A ring of 26 squares around 1/6 of a flux quantum

A B C D E ·
F ○ G H I J
K ○ ○ L M N
O P Q R S T
U V W X Y Z

A flux f = 1/6 threads the hole ○, and the lettered unit squares are field-free, with Neumann walls. Bound the lowest eigenvalue λ₁ of the continuum magnetic Laplacian.

Bounds, including those on the difference between two levels, are rounded outwards (lower ones down, upper ones up). Gaps and that difference come from the printed bounds.

For an upper bound, let ψ have constant modulus, and let its phase change only across the strips from the hole to the outside: B, F and K of length 1; CG, PV and QW of length 2; LMN of length 3; GHIJ of length 4. They cross at right angles in G, and add like resistors, to Σ1/length = 61/12, so λ₁ ≤ (π/3)²/(26×61/12) ≤ 0.00830.

From below, split ψ into its means on the squares and a remainder, which costs at least π². That gives 1/λ₁ ≤ 1/a + 1/π², where a is the lowest level of the squares' graph Laplacian, with the phase π/3 on OP and UV. Less 0.00474, that matrix has these Gaussian pivots:

square | neighbours | diagonal | pivot
A | B F | 1.99526 | 1.995
B | A C | 1.99526 | 1.494
C | B D G | 2.99526 | 2.326
D | C E H | 2.99526 | 2.565
E | D I | 1.99526 | 1.605
F | A K | 1.99526 | 1.267
G | C H | 1.99526 | 1.452
H | D G I L | 3.99526 | 2.485
I | E H J M | 3.99526 | 2.645
J | I N | 1.99526 | 1.617
K | F O | 1.99526 | 1.174
L | H M R | 2.99526 | 2.449
M | I L N S | 3.99526 | 2.881
N | J M T | 2.99526 | 1.782
O | K P U | 2.99526 | 2.134
P | O Q V | 2.99526 | 2.527
Q | P R W | 2.99526 | 2.599
R | L Q S X | 3.99526 | 3.059
S | M R T Y | 3.99526 | 3.018
T | N S Z | 2.99526 | 1.846
U | O V | 1.99526 | 1.421
V | P U W | 2.99526 | 1.478
W | Q V X | 2.99526 | 1.480
X | R W Y | 2.99526 | 1.519
Y | S X Z | 2.99526 | 1.429
Z | T Y | 1.99526 | 0.00020

All 26 are positive, so a > 0.00474 and λ₁ ≥ 0.00473. On Crouzeix–Raviart triangles of diameter h:

h | edges | Liu's bound | linear Ritz | gap/Ritz | time
1 | 171 | 0.00511 | 0.00607 | 16% | 30 ms
1/2 | 654 | 0.00534 | 0.00573 | 6.8% | 60 ms
1/4 | 2556 | 0.00544 | 0.00560 | 2.9% | 0.1 s
1/8 | 10104 | 0.005491 | 0.005552 | 1.1% | 0.8 s

Given Liu's bound on a higher level, Lehmann–Goerisch with quartic elements encloses two.

f | graph bound | given | λ₁ | λ₂ | strips' bound
1/16 | 0.000680 | λ₃ ≥ 0.275 | 0.0007920 to 0.0007922 | 0.2066 to 0.2067 | 3π²/25376 ≤ 0.00117
1/8 | 0.00268 | λ₃ ≥ 0.297 | 0.003138 to 0.003139 | 0.1884 to 0.1885 | 3π²/6344 ≤ 0.00467
1/6 | 0.00473 | λ₃ ≥ 0.313 | 0.005520 to 0.005522 | 0.1754 to 0.1755 | 2π²/2379 ≤ 0.00830
1/4 | 0.0102 | λ₃ ≥ 0.346 | 0.01199 to 0.01200 | 0.1502 to 0.1503 | 3π²/1586 ≤ 0.0187
3/8 | 0.0205 | λ₃ ≥ 0.395 | 0.02398 to 0.02399 | 0.1194 to 0.1195 | 27π²/6344 ≤ 0.0421
7/16 | 0.0247 | λ₃ ≥ 0.415 | 0.02889 to 0.02890 | 0.1097 to 0.1098 | 147π²/25376 ≤ 0.0572
1/2 | 0.0263 | λ₃ ≥ 0.423 | 0.03086 to 0.03087 | 0.1062 to 0.1063 | 6π²/793 ≤ 0.0747

At f = 1/2 they avoid crossing by 0.0753 to 0.0755, and the lower quartic state has these probabilities, in percent and uncertified:

0.3 1.2 2.9 4.1 4.7   ·
0.1   ○ 3.5 4.4 5.0 5.4
0.7   ○   ○ 4.9 5.3 5.6
2.0 3.0 4.1 4.9 5.5 5.7
2.8 3.4 4.2 5.0 5.5 5.8